Building Bazley's bound for ¹A₁ and ³B₂ in LiH₂³⁺ (isosceles triangle with apex angle 150°, R = 1.25 bohr)

Two electrons move in the continuum around fixed nuclei: H(1) and H(2) are each a distance R from Li, at an angle of 150°, where R = 1.25. In atomic units Ĥ = h₁ + h₂ + 1/r₁₂, with h = −∇²/2 − 1/r_H(1) − 3/r_Li − 1/r_H(2). Energies omit the nuclear repulsion, 2·3/1.25 + 1/2.415 ≈ 5.214. The point group is C2v, with H(1) at (0, 1.21, −0.19), Li at (0, 0, 0.13) and H(2) at (0, −1.21, −0.19). In each of the sectors ¹A₁ (totally symmetric) and ³B₂ (transforming like y), the levels are E₀ ≤ E₁ ≤ …, with each multiplet counted once. Which configurations carry the lower bound on E₀?

Bounds are rounded outwards (lower ones down, upper ones up). Gaps and percentages come from the printed numbers.

The states of h below −0.61 are counted by the eigenvalues above 1 of its Birman–Schwinger kernel. Expanding that in 1950 Sturmians, with a bound on the rest, shows that eigenvalue number 31 is at most 0.938, so there are only 30: 13×a₁ + 7×b₂ + 7×b₁ + 3×a₂. Gaussian orbitals |i⟩ approximate those, and 6×a₁ + 3×b₂ + 3×b₁ + a₂ more, marked °, allow for correlation. Bounds on their residuals prove h ≥ Σ eᵢ|i⟩⟨i| − 0.61(1 − P), where P projects on all 43. These are the main ones used below, with their radius about the centre of charge, their mean inverse distance from each kind of centre (which shows where they sit) and their e:

orbital | √⟨r²⟩ | ⟨1/r_H(1)⟩ | ⟨1/r_Li⟩ | e
1a₁ | 0.588 | 0.81 | 3.00 | −6.108
1b₂ | 1.37 | 1.02 | 0.91 | −2.901
2a₁ | 1.52 | 0.86 | 0.99 | −2.558
3a₁ | 1.6 | 0.61 | 0.90 | −2.236
4a₁ | 2.1 | 0.64 | 0.58 | −1.542
2b₂ | 2.3 | 0.54 | 0.54 | −1.391
3b₂ | 3.0 | 0.46 | 0.47 | −1.286
6a₁ | 3.2 | 0.40 | 0.48 | −1.198
7a₁ | 3.5 | 0.35 | 0.46 | −1.112
7b₂ | 5.3 | 0.27 | 0.28 | −0.732
9b₂° | 2.6 | 0.77 | 1.12 | −0.090
17a₁° | 2.9 | 0.72 | 1.24 | −0.067
19a₁° | 1.1 | 0.97 | 3.35 | 3.039

Without repulsion a configuration has its bare energy, the sum of its e. A state with an electron outside P is only known to lie above −6.108 − 0.61 = −6.718, a ceiling on every bound from these orbitals. Bazley's projection restores part of the repulsion: by Cauchy–Schwarz, 1/r₁₂ is at least the operator that is (Q r₁₂ Q)⁻¹ on a set Q of configurations and 0 elsewhere, so that replacement lowers every level. A bound is set either by an eigenvalue of the matrix inside Q or by something left outside. Q starts from the lowest configuration. Each later step adds the lowest one outside if that holds the bound down, and otherwise the one that gains most at that step. The first few give a certificate: with their bare energies D on a diagonal and a rounded matrix M ≥ Q r₁₂ Q, completing squares in D + M⁻¹ − x leaves as many negative ones as there are eigenvalues below x. That is done with the exact M⁻¹ and shown rounded, without terms under 0.0005, and rounding M and x can leave it a little below the table's row for the same configurations. The conclusions use each table's last row, and not these short certificates.

¹A₁ has 19·20/2 (a₁⊗a₁) + 10·11/2 (b₂⊗b₂) + 10·11/2 (b₁⊗b₁) + 4·5/2 (a₂⊗a₂) = 310 configurations. From above, 128 correlated Gaussians give −10.4939, which leaves 1.7221 to recover from bare (1a₁)².

added to Q | its bare energy | bound set by | E₀ ≥ | recovered
(1a₁)² | −6.108 − 6.108 = −12.216 | Q's matrix | −10.846 | 79.6%
1a₁ 2a₁ | −6.108 − 2.558 = −8.666 | Q's matrix | −10.806 | 81.9%
1a₁ 3a₁ | −6.108 − 2.236 = −8.344 | Q's matrix | −10.790 | 82.8%
1a₁ 19a₁° | −6.108 + 3.039 = −3.069 | Q's matrix | −10.773 | 83.8%
1a₁ 17a₁° | −6.108 − 0.067 = −6.175 | Q's matrix | −10.755 | 84.8%
1a₁ 6a₁ | −6.108 − 1.198 = −7.306 | Q's matrix | −10.744 | 85.5%
1a₁ 7a₁ | −6.108 − 1.112 = −7.220 | Q's matrix | −10.733 | 86.1%
all 310 |  | Q's matrix | −10.612 | 93.1%

For the first three, with x = −10.793:

rows of M | rows of M⁻¹, to four decimals | diagonal of D + M⁻¹ − x
0.731  −0.203  −0.134 | 1.4399  0.1848  0.1123 | 0.0169
−0.203  1.505  0.126 | 0.1848  0.6928  −0.0414 | 2.8198
−0.134  0.126  1.511 | 0.1123  −0.0414  0.6752 | 3.1242

The quadratic form is about 3.124(v₃ + 0.036v₁ − 0.013v₂)² + 2.819(v₂ + 0.066v₁)² + 0.0005v₁². Outside Q nothing is below 1a₁ 4a₁ at −7.650, so E₀ ≥ −10.793, against the table's −10.790.

³B₂ has 19·10 (a₁⊗b₂) + 10·4 (b₁⊗a₂) = 230 configurations. From above, 256 correlated Gaussians give −8.2428, which leaves 0.7662 to recover from bare 1a₁ 1b₂.

added to Q | its bare energy | bound set by | E₀ ≥ | recovered
1a₁ 1b₂ | −6.108 − 2.901 = −9.009 | Q's matrix | −8.325 | 89.3%
1a₁ 3b₂ | −6.108 − 1.286 = −7.394 | Q's matrix | −8.312 | 91.0%
1b₂ 2a₁ | −2.901 − 2.558 = −5.459 | Q's matrix | −8.304 | 92.0%
1a₁ 9b₂° | −6.108 − 0.090 = −6.198 | Q's matrix | −8.297 | 92.9%
1a₁ 7b₂ | −6.108 − 0.732 = −6.840 | Q's matrix | −8.290 | 93.8%
1b₂ 3a₁ | −2.901 − 2.236 = −5.137 | Q's matrix | −8.286 | 94.4%
2a₁ 9b₂° | −2.558 − 0.090 = −2.648 | Q's matrix | −8.284 | 94.6%
all 230 |  | Q's matrix | −8.254 | 98.5%

For the first three, with x = −8.305:

rows of M | rows of M⁻¹, to four decimals | diagonal of D + M⁻¹ − x
1.462  −0.330  −0.207 | 0.7117  0.0819  0.0654 | 0.0077
−0.330  2.843  0.031 | 0.0819  0.3612  0.0026 | 1.2722
−0.207  0.031  2.214 | 0.0654  0.0026  0.4577 | 3.3037

The quadratic form is about 3.304(v₃ + 0.020v₁ + 0.001v₂)² + 1.272(v₂ + 0.064v₁)² + 0.0012v₁². Outside Q nothing is below 1a₁ 2b₂ at −7.499, so E₀ ≥ −8.305, against the table's −8.304.

Taking out of the full Q every configuration with an orbital of one symmetry lowers the bounds by:

orbitals | ¹A₁ | ³B₂
a₁ | 1.604 (to bare (1a₁)²) | 0.755 (to bare 1a₁ 1b₂)
b₂ | 0.022 | 0.755 (to bare 1a₁ 1b₂)
b₁ | 0.022 | 0.004
a₂ | under 0.001 | 0.004

The full bounds took 20 s. In the vector that attains each (uncertified), the slack comes from the projected repulsion and from replacing h by e. Those two parts reach from the unrounded bound up to that vector's own true energy, and so need not add up to the gap to the Gaussians' upper bound. That gap is also given relative to the ionization energy (the ion's ground energy, from a separate trial function, less this level's upper bound: −6.106 + 10.493 = 4.387 for ¹A₁, −6.106 + 8.242 = 2.136 for ³B₂).

sector | leading weights | true − projected repulsion | ⟨h₁ + h₂⟩ − bare | gap
¹A₁ | (1a₁)² 0.980, 1a₁ 2a₁ 0.010, 1a₁ 3a₁ 0.0037 | 1.6369 − 1.5137 = 0.1232 | 0.0090 | 0.1181 (2.7%)
³B₂ | 1a₁ 1b₂ 0.985, 1a₁ 3b₂ 0.0091, 1a₁ 9b₂° 0.0015 | 0.7322 − 0.7246 = 0.0076 | 0.0060 | 0.0112 (0.52%)